Quantum Max Cut on a graph with 11 vertices and 18 edges

On 11 qubits, hᵢⱼ = (1 − SWAPᵢⱼ)/2 projects on a singlet. Bound the top eigenvalue λ of Σ hᵢⱼ over the 18 edges 1–2, 1–10, 1–11, 2–3, 2–7, 3–4, 3–5, 4–5, 4–10, 5–6, 5–9, 6–7, 6–8, 7–8, 8–9, 8–11, 9–10, 10–11.

Bounds are rounded outwards (lower ones down, upper ones up). Percentages come from the printed bounds, and the share of λ that the matching achieves is rounded down.

Any state's score bounds λ from below. A maximum cut, {1,3,4,6,7,9,11} | {2,5,8,10}, misses 1–11, 3–4, 6–7, and scores 15/2 as a product state. Singlets on the matching 1–11, 2–7, 3–4, 5–9, 6–8 leave 1/4 on the other edges, and score 5 + 13/4 = 8.25.

From above, a star of d edges has Σh ≤ (d+1)/2, so the positive parts of 2⟨h⟩ − 1 form a fractional matching. Its dual, yᵢ + yⱼ ≥ 1 with y = 1/2 on every vertex, gives λ ≤ (18 + 5.5)/2 = 11.75.

Squares of Hermitian operators are nonnegative, and expand by h² = h and {hᵢⱼ, hᵢₖ} = (hᵢⱼ + hᵢₖ − hⱼₖ)/2. Images are under the 3 symmetries generated by (1 3 7)(4 6 11)(5 8 10).
  (2 − (h₁,₂ + h₂,₃ + h₂,₇))² = 4 − 2(h₁,₂ + h₂,₃ + h₂,₇) − 0.5(h₁,₃ + h₁,₇ + h₃,₇), weight 84
  (2 − (h₅,₉ + h₈,₉ + h₉,₁₀))² = 4 − 2(h₅,₉ + h₈,₉ + h₉,₁₀) − 0.5(h₅,₈ + h₅,₁₀ + h₈,₁₀), weight 36
  (8 − 2h₁,₁₀ − 5h₄,₁₀ − 4h₉,₁₀ − h₁₀,₁₁)² = 64 − 18h₁,₁₀ − 37.5h₄,₁₀ − 32h₉,₁₀ − 9.5h₁₀,₁₁ − 5h₁,₄ − 4h₁,₉ − h₁,₁₁ − 10h₄,₉ − 2.5h₄,₁₁ − 2h₉,₁₁, weight 3, 3 images
  (7 − 4(h₁,₁₁ + h₈,₁₁) − 2h₁₀,₁₁)² = 49 − 28(h₁,₁₁ + h₈,₁₁) − 16h₁₀,₁₁ − 8h₁,₈ − 4(h₁,₁₀ + h₈,₁₀), weight 2, 3 images
  (3 − 2(h₁,₁₀ + h₁,₁₁ + h₁₀,₁₁))² = 9 − 6(h₁,₁₀ + h₁,₁₁ + h₁₀,₁₁), weight 18, 3 images
The weighted sum is ≥ 0, with constant 84×4 + 36×4 + 3×3×64 + 3×2×49 + 3×18×9 = 1836. Dropping non-edges, each coefficient of −h should reach 168:
  1–2, 2–3, 2–7: 84×2 = 168
  1–10, 3–5, 7–8: 3×18 + 2×4 + 18×6 = 170
  1–11, 3–4, 6–7: 3×1 + 2×28 + 18×6 = 167, short by 1 each
  4–5, 6–8, 10–11: 3×9.5 + 2×16 + 18×6 = 168.5
  4–10, 5–6, 8–11: 3×37.5 + 2×28 = 168.5
  5–9, 8–9, 9–10: 36×2 + 3×32 = 168
Since h ≤ 1, λ ≤ (1836 + 3)/168 < 10.9465.

Diagonalization certifies 9.8541 ≤ λ ≤ 9.8542. Measured from the lower end, the stars are 19% off and these squares 11%. At level k of a hierarchy, a semidefinite program finds the best sum of squares of degree-k polynomials in Paulis or swaps:
  Pauli level 1 (19 moments): λ ≤ 14.0626, 43% off
  swap level 1 (349 moments, 0.1 s): λ ≤ 10.2305, 3.8% off
  Pauli level 2 (349 moments, 0.4 s): λ ≤ 10.0247, 1.7% off
  swap level 1 plus products of two edges (1586 moments, 6 s): λ ≤ 9.8563, 0.022% off

Uncertified ⟨h⟩ at swap level 1 (in brackets, the top eigenstate), for one edge of each symmetry class: 0.64 (0.65) on 1–2, 0.33 (0.15) on 1–10, 0.62 (0.58) on 1–11, 0.50 (0.60) on 4–5, 0.67 (0.65) on 4–10, 0.64 (0.65) on 5–9. The relaxation puts 17.703 on the 55 pairs within {1…11}, where a total spin ≥ 1/2 allows (11 − 1)(11 + 3)/8 = 17.5. That constraint alone gives 10.2081, closing 6% of the gap.

Total spin 11/2 scores 0. For each lower total spin S, the top eigenvalue, and its bound from swap level 1 with ⟨hS²⟩ = S(S+1)⟨h⟩ imposed:
  S = 9/2, irrep [10,1], dimension 11 − 1 = 10: x/2 ≈ 3.118, where x² − 8x + 11 = 0; bound 3.157
  S = 7/2, irrep [9,2], dimension 55 − 11 = 44: 5.688; bound 6.001
  S = 5/2, irrep [8,3], dimension 165 − 55 = 110: 7.909; bound 8.164
  S = 3/2, irrep [7,4], dimension 330 − 165 = 165: 9.440; bound 9.625
  S = 1/2, irrep [6,5], dimension 462 − 330 = 132: 9.854; bound 10.200
Only S = 1/2 has a bound reaching λ.

By the printed squares alone, the matching achieves 8.25/10.9465 ≥ 75.3% of λ.